The one-dimensional soft-Coulomb model of [H–Li–H]⁺

Four electrons on a continuous line repel by w(r) = 1/√(r² + 1), in atomic units. Fixed nuclei of charges 1, 3 and 1 at x = −2.75, 0.25 and 2.75 attract each with v(x) = −1/√((x + 2.75)² + 1) − 3/√((x − 0.25)² + 1) − 1/√((x − 2.75)² + 1). E is the lowest singlet, and E′ the second singlet. Nuclear repulsion is not included.

Bounds, including those on v, orbital energies and Onsager's cost, are rounded outwards (lower ones down, upper ones up). Gaps and the percentage recovered come from the printed numbers.

Cutting the line at ±14 with Neumann conditions can only lower E, and v ≥ −0.366 outside. With one, two, three or four electrons out there, their repulsion dropped and the rest bounded as below, the energy is at least −6.640 − 0.366 = −7.006, −5.372 − 2 × 0.366 = −6.104, −3.064 − 3 × 0.366 = −4.162 or −4 × 0.366 = −1.464. So a lower bound for |x| < 14 holds on the whole line, up to −7.006.

At the nuclei, v(−2.75) = −1 − 3/√10 − 1/√31.25 = −2.128, v(0.25) = −1/√10 − 3 − 1/√7.25 = −3.688 and v(2.75) = −1/√31.25 − 3/√7.25 − 1 = −2.293. Inside the cuts, orbitals 1 to 5 have energies of at least −3.064, −2.231, −1.853, −1.478, −1.106. Dropping w gives E ≥ −2 × 3.064 − 2 × 2.231 = −10.590.

Onsager: w is positive definite, so the four electrons with countercharges 0.9, 1.9 and 0.9 at −2.75, 0.25 and 2.75 have energy ≥ 0, self-terms included. In place of their repulsion, v becomes −0.1/√((x + 2.75)² + 1) − 1.1/√((x − 0.25)² + 1) − 0.1/√((x − 2.75)² + 1), at a cost of ½(4 + 0.9² + 1.9² + 0.9²)w(0) + 1.71w(2.5) + 1.71w(3) + 0.81w(5.5) ≤ 5.936. The new levels inside the cuts give E ≥ −2 × 0.825 − 2 × 0.411 − 5.936 = −8.408, recovering 70% of w's effect (about 3.10).

A preliminary trial state gives E ≤ −7.48. Bazley's inequality w ≥ P[P(w + c)⁻¹P]⁻¹P − c holds for any projection P and shift c > 0. If P keeps the orbital products with energy under the cutoff −7.48 + 6c, all others stay at or above −7.48, and a finite matrix gives the bound. Projected singly, the pairs in the orbitals (1,1,2,2), even or odd under exchange, would trade means for harmonic means:
pair | number | ⟨w⟩ | 1/⟨1/(w + 0.1)⟩ − 0.1
(1,1) even | 1 | 0.778 | 0.728
(1,2) odd | 3 | 0.583 − 0.087 ≈ 0.496 | 0.451
(1,2) even | 1 | 0.583 + 0.087 ≈ 0.670 | 0.594
(2,2) even | 1 | 0.556 | 0.447
First order is about −10.590 + 0.778 + 3 × 0.496 + 0.670 + 0.556 ≈ −7.098. The cutoff −6.88 keeps 186 singlets and gives −7.504. The best trial state's main configurations in the first eight orbitals have these uncertified weights.
orbitals | energy | in that matrix's lowest state | in the best trial state
(1,1,2,2) | −2 × 3.064 − 2 × 2.231 = −10.590 | 0.4830 | 0.4814
(1,1,2,4) | −2 × 3.064 − 2.231 − 1.478 = −9.837 | 0.2867 | 0.2868
(1,1,3,3) | −2 × 3.064 − 2 × 1.853 = −9.834 | 0.1204 | 0.1189
(1,1,2,3) | −2 × 3.064 − 2.231 − 1.853 = −10.212 | 0.0331 | 0.0331
(1,1,4,4) | −2 × 3.064 − 2 × 1.478 = −9.084 | 0.0234 | 0.0236
(1,2,2,3) | −3.064 − 2 × 2.231 − 1.853 = −9.379 | 0.0199 | 0.0215
(1,1,3,5) | −2 × 3.064 − 1.853 − 1.106 = −9.087 | 0.0174 | 0.0174
all others | – | 0.0161 | 0.0173

Rayleigh–Ritz with walls at ±14 gives upper bounds, and gaps are relative to w's effect, 3.10.
c | cutoff | Neumann states | lower | upper | gap | time
0.1 | −6.88 | 186 | −7.504 | −7.491 | 0.42% | 0.11 s
0.3 | −5.68 | 602 | −7.4966 | −7.4925 | 0.13% | 0.28 s
So −7.4966 ≤ E ≤ −7.4925. The trial state has ⟨Σw⟩ ≈ 2.66 and largest natural occupations 1.991, 1.688, 0.307, 0.010, with 0.96, 2.04 and 1.00 electrons nearest to x = −2.75, 0.25 and 2.75.

The same method encloses the other state.
state | bound without w (inside the cuts) | main orbitals and weight | lower | upper | minus E
second singlet | −10.212 | (1,1,2,3), 55% | −7.1621 | −7.1578 | [0.3304, 0.3388]

Moving the three nuclei gives:
spacings | nuclear repulsion | that plus E | E′ − E
2, 1.5 | 3w(1.5) + 3w(2) + w(3.5) = 3.2805 | [−5.0981, −5.0930] | [0.4335, 0.4435]
2.5, 2 | 3w(2) + 3w(2.5) + w(4.5) = 2.6727 | [−5.2249, −5.2204] | [0.3717, 0.3806]
3, 2.5 | 3w(2.5) + 3w(3) + w(5.5) = 2.24174 | [−5.2549, −5.2507] | [0.3304, 0.3388]
3.5, 3 | 3w(3) + 3w(3.5) + w(6.5) = 1.9249 | [−5.2645, −5.2573] | [0.3111, 0.3255]
4.5, 4 | 3w(4) + 3w(4.5) + w(8.5) = 1.4952 | [−5.2671, −5.2600] | [0.3093, 0.3264]